Diffusion coefficient of a generalized exclusion process with up to 2 particles a site

Each site of an infinite chain holds 0 to 2 particles. Strings of adjacent sites change at these rates:
10 ⇌ 01: 1 both ways
11 ⇌ 02: 2 forward, 1 back
20 ⇌ 11: 1 forward, 2 back
21 ⇌ 12: 3 both ways
In equilibrium the sites are independent, and 0, 1, 2 have probabilities 1/4, 1/4, 1/2. Particles are conserved, so there is no gap: if nothing else is conserved, hydrodynamics predicts that a wave of small wave number k relaxes at the rate Dk². Bound the Green–Kubo coefficient D.

Bounds are rounded outwards (lower ones down, upper ones up). Percentages come from the printed bounds, and the one after “at least” is rounded down.

The density is 5/4, and the particle number's variance per site is χ = 11/16. By the Varadhan–Spohn formula, Dχ is the infimum of ΣPc(d + δG)². The sum is over the forward moves, of probability P, rate c and particle displacement d, and δG is the change in any weighted count G of local patterns. G = 0 gives Dχ ≤ (1/16) + (1/16)(2) + (1/8) + (1/8)(3) = 11/16, so D ≤ 1.

Upper bounds. Let N count a pattern, with * for any site. Scaling one count optimally removes b²/A, where b = ΣPc·d·δG and A = ΣPc·δG². For G = N(12) − N(21), the flux Pc splits by (d, δG) as (1, −1): 3/32, (1, 0): 45/128, (1, 1): 13/64, (1, 2): 5/128. The distinct gains from a pattern of up to 3 sites that contains no 0, alone or less its mirror image:
G | b | A | D ≤
N(12) | 3/32 | 11/32 | 0.9629
N(112) | 3/128 | 67/256 | 0.9970
N(122) | 3/64 | 13/64 | 0.9843
N(12) − N(21) | 3/16 | 29/64 | 0.8872
N(112) − N(211) | 3/64 | 185/1024 | 0.9824
N(122) − N(221) | 3/32 | 65/256 | 0.9497
Together, N(12) − N(21) and N(122) − N(221) have A = [[116,34], [34,65]]/256 and b = (3/16, 3/32). The weights −A⁻¹b = (−48/133, −24/133) remove b·A⁻¹b, and give D ≤ 0.8770.

Lower bounds. Take other reversible rates a, of either sign, on the same moves, such that forward minus backward rates in a window equal h(window less its last site) − h(window less its first). Then ΣPa·δG = 0 for every G, and Cauchy–Schwarz gives Dχ ≥ (ΣPad)²/Σ(Pa²/c).
With each rule padded to 2 sites, take a = 2 for 11→02, 1 for 20→11, 1 for 21→12, and otherwise 0. Then h = [2], where brackets test a pattern. So Dχ ≥ (3/8)²/(7/24), and D ≥ 54/77.
With each rule padded to 4 sites, take a = 2 for 0100→0010, 5 for 0101→0011, 1 for 0102→0012, 5 for 1100→1010, 8 for 1101→1011, 4 for 1102→1012, 1 for 2100→2010, 4 for 2101→2011, 14 for 0110→0020, 14 for 0111→0021, 20 for 0112→0022, 12 for 1110→1020, 12 for 1111→1021, 18 for 1112→1022, 8 for 2110→2020, 8 for 2111→2021, 14 for 2112→2022, 7 for 0200→0110, 6 for 0201→0111, 4 for 0202→0112, 7 for 1200→1110, 6 for 1201→1111, 4 for 1202→1112, 10 for 2200→2110, 9 for 2201→2111, 7 for 2202→2112, 6 for 0210→0120, 14 for 0211→0121, 9 for 0212→0122, 14 for 1210→1120, 22 for 1211→1121, 17 for 1212→1122, 9 for 2210→2120, 17 for 2211→2121, 12 for 2212→2122, and otherwise 0. Then h = 2[*1*] + 3[*11] − [*12] + 7[*2*] + 3[*22] − 3[1*1] + [1*2] + 3[11*] − 2[111] − 12[112] + 11[121] − [122] + [2*1] + 3[2*2] − [21*] − 12[211] − 5[212] + 3[22*] − [221] − 6[222]. So Dχ ≥ (111/32)²/(7999/384), and D ≥ 0.8401.

Optimizing over all patterns, or all such rates, within a window:
sites | independent choices of a | D ≥ | D ≤ | seconds
2 | 2 | 0.7024 | 0.8872 | <0.01
3 | 2 | 0.7024 | 0.8758 | 0.01
4 | 8 | 0.8408 | 0.8736 | 0.1
5 | 16 | 0.8460 | 0.8732 | 1
6 | 54 | 0.8657 | – | 0.7

So 0.8657 ≤ D ≤ 0.8732, a width of 0.86% of the upper bound. The uncorrelated estimate G = 0 is too high by at least 14%. With the same rates at other densities (a on 5 sites, G on 4):
density | bound from G = 0 | D ≥ | D ≤
13/92 | 0.7936 | 0.7664 | 0.7673
1/2 | 0.7715 | 0.6774 | 0.6837
39/22 | 1.559 | 1.478 | 1.495
333/172 | 2.226 | 2.207 | 2.211